How a potential on N2 polarizes the rest of pyridazine

Pyridazine, C₄H₄N₂, is the planar ring N–N–CH–CH–CH–CH, numbered 1 to 6 in that order. The ring atoms lie on a circle in the yz plane, with z pointing from its centre to the middle of N1–N2 and numbers increasing from +z towards +y, and outside bonds are radial. Its bonds, and their symmetric copies, are N1–N2 = 1.32, N2–C3 = 1.33, C3–C4 = 1.40, C4–C5 = 1.39 and C–H = 1.09 Å. Ĥ is the Coulomb Hamiltonian of 6 π electrons (36 more are frozen) in 6 orbitals: π₁² π₂² π₃² of Hartree–Fock (RHF) in cc-pVDZ, and the 3 virtual π combinations closest to the STO-3G space. Its rounded integrals define a finite-basis problem, not the continuum one. Energies are in Eh, with totals counted from E(RHF) = −262.667 Eh. The Fock levels are π₁ −0.575 (26% each on N1 and N2), π₂ −0.398 (33% each on C4 and C5), π₃ −0.383 (32% each on C3 and C6), π₄ 0.180 (25% each on N1 and N2), π₅ 0.206 (34% each on C3 and C6) and π₆ 0.423 (20% each on C4 and C5). Percentages are uncertified weights of orbitals on atoms and, below, of vectors in excitations i → a of the RHF determinant (only the largest are listed).

ψ is the lowest of 92 ¹A₁ states (in C₂v), with energy E₀. Let O_b be the number of π electrons on atom b, in Löwdin-orthogonalized projections of the valence STO-3G functions. Adding −εO_a to Ĥ, where a is N2, changes ⟨O_b⟩ by εR_b to first order. Bound R_b, first when b is C3. Bounds are rounded outwards. Widths are taken from the printed bounds; other table entries, intermediate steps and diagnostics use unrounded values.

As an exception, the self-response's ratio to the uncoupled one comes from the printed numbers. Its range is rounded outwards.

R_b = 2⟨f|K⁻¹|g⟩, where K = Ĥ − E₀, and f and g are the parts of O_aψ and O_bψ orthogonal to ψ. An untimed diagonalization, then verified, supplies ψ and the gap in K ⪰ Δ for each symmetry in which f has a part:
symmetry | states | lowest state | Δ | f consists of | ‖f‖ | ‖g‖ | ⟨f, g⟩
¹A₁ | 91 | 44% π₃ → π₄ | 0.240 | 33% π₃ → π₄ and 25% π₁ → π₅ | 0.3174 | 0.4075 | −0.0898
¹B₂ | 83 | 27% π₂ → π₄ | 0.361 | 36% π₁ → π₄ and 21% π₂ → π₄ | 0.4911 | 0.4415 | −0.094

For any x and y, with residuals r = f − Kx and s = g − Ky, J = ⟨f, y⟩ + ⟨x, s⟩ is off by ⟨r|K⁻¹|s⟩. As ‖2K⁻¹ − 1/Δ‖ ≤ 1/Δ, R_b lies in 2J + (⟨r, s⟩ ± ‖r‖‖s‖)/Δ, summed over symmetries (Barnsley–Robinson). With x = y = 0 this is (−0.08978 ± 0.3174×0.4075)/0.240 + (−0.09405 ± 0.4911×0.4415)/0.361 ≈ [−1.78, 0.51]. Taking x = f/ω, with f's mean excitation energy ω = 0.516 and 0.560, and y likewise, gives −0.6560 + (−0.002314 ± 0.06434×0.05817)/0.240 + (−0.01006 ± 0.1125×0.1237)/0.361 ≈ [−0.75, −0.63]. Later rows make J stationary in larger spaces: the span of O_cψ over all atoms c, or excitations of the determinant. Widths are relative to the uncertified R_b = −0.699.
x and y | dimension | ms | 2J | centre shift | ± | R_b | relative width | R_a
x = y = 0 | 0 | 0.5 | 0 | −0.635 | 1.14 | [−1.78, 0.51] | 328% | [0.00, 2.18]
x ∝ f, y ∝ g | 2 | 0.4 | −0.656 | −0.038 | 0.054 | [−0.75, −0.63] | 17% | [1.25, 1.36]
span of all O_cψ | 5 | 0.8 | −0.6532 | −0.0382 | 0.0488 | [−0.741, −0.642] | 14% | [1.261, 1.355]
singles | 9 | 0.6 | −0.621 | −0.174 | 0.424 | [−1.22, −0.37] | 122% | [1.11, 1.90]
up to doubles | 54 | 0.6 | −0.63 | −0.16 | 0.294 | [−1.09, −0.49] | 86% | [1.18, 1.72]
up to triples | 119 | 0.7 | −0.6973 | −0.0061 | 0.0191 | [−0.723, −0.684] | 5.6% | [1.306, 1.344]
up to quadruples | 164 | 0.6 | −0.6974 | −0.0051 | 0.0072 | [−0.710, −0.695] | 2.1% | [1.310, 1.323]
up to quintuples | 173 | 0.7 | −0.6987429 | −0.0000318 | 0.0000318 | [−0.698807, −0.698742] | 0.0093% | [1.31176, 1.31191]

Pooling the symmetries, with one gap and total norms, would make the doubles' interval 1.2 times as wide. The 5 vectors made from the correlated ψ give an interval 6.1 times narrower than the 54 excitations of the determinant.

For all atoms, beside the uncertified sum over uncoupled RHF orbitals:
b | bonds from N2 | ⟨f, g⟩ | uncoupled | x ∝ f, y ∝ g | span of all O_cψ | up to quintuples | first of all the trial spaces to fix the sign
N2 | 0 | 0.3420 | 1.402 | [1.25, 1.36] | [1.261, 1.355] | [1.31176, 1.31191] | x ∝ f, y ∝ g
N1 | 1 | −0.1405 | −0.473 | [−0.55, −0.43] | [−0.539, −0.446] | [−0.49894, −0.49879] | x ∝ f, y ∝ g
C3 | 1 | −0.1838 | −0.656 | [−0.75, −0.63] | [−0.741, −0.642] | [−0.698807, −0.698742] | x ∝ f, y ∝ g
C4 | 2 | 0.0059 | 0.017 | [0.01, 0.12] | [0.018, 0.113] | [0.074765, 0.074837] | x ∝ f, y ∝ g
C6 | 2 | 0.0043 | 0.010 | [0.00, 0.11] | [0.005, 0.103] | [0.060941, 0.061006] | span of all O_cψ
C5 | 3 | −0.0278 | −0.300 | [−0.29, −0.18] | [−0.292, −0.196] | [−0.250002, −0.249929] | x ∝ f, y ∝ g

The signs provably alternate with the number of bonds. By the best bounds on R_a, the self-response is 0.93 to 0.94 times the uncoupled one.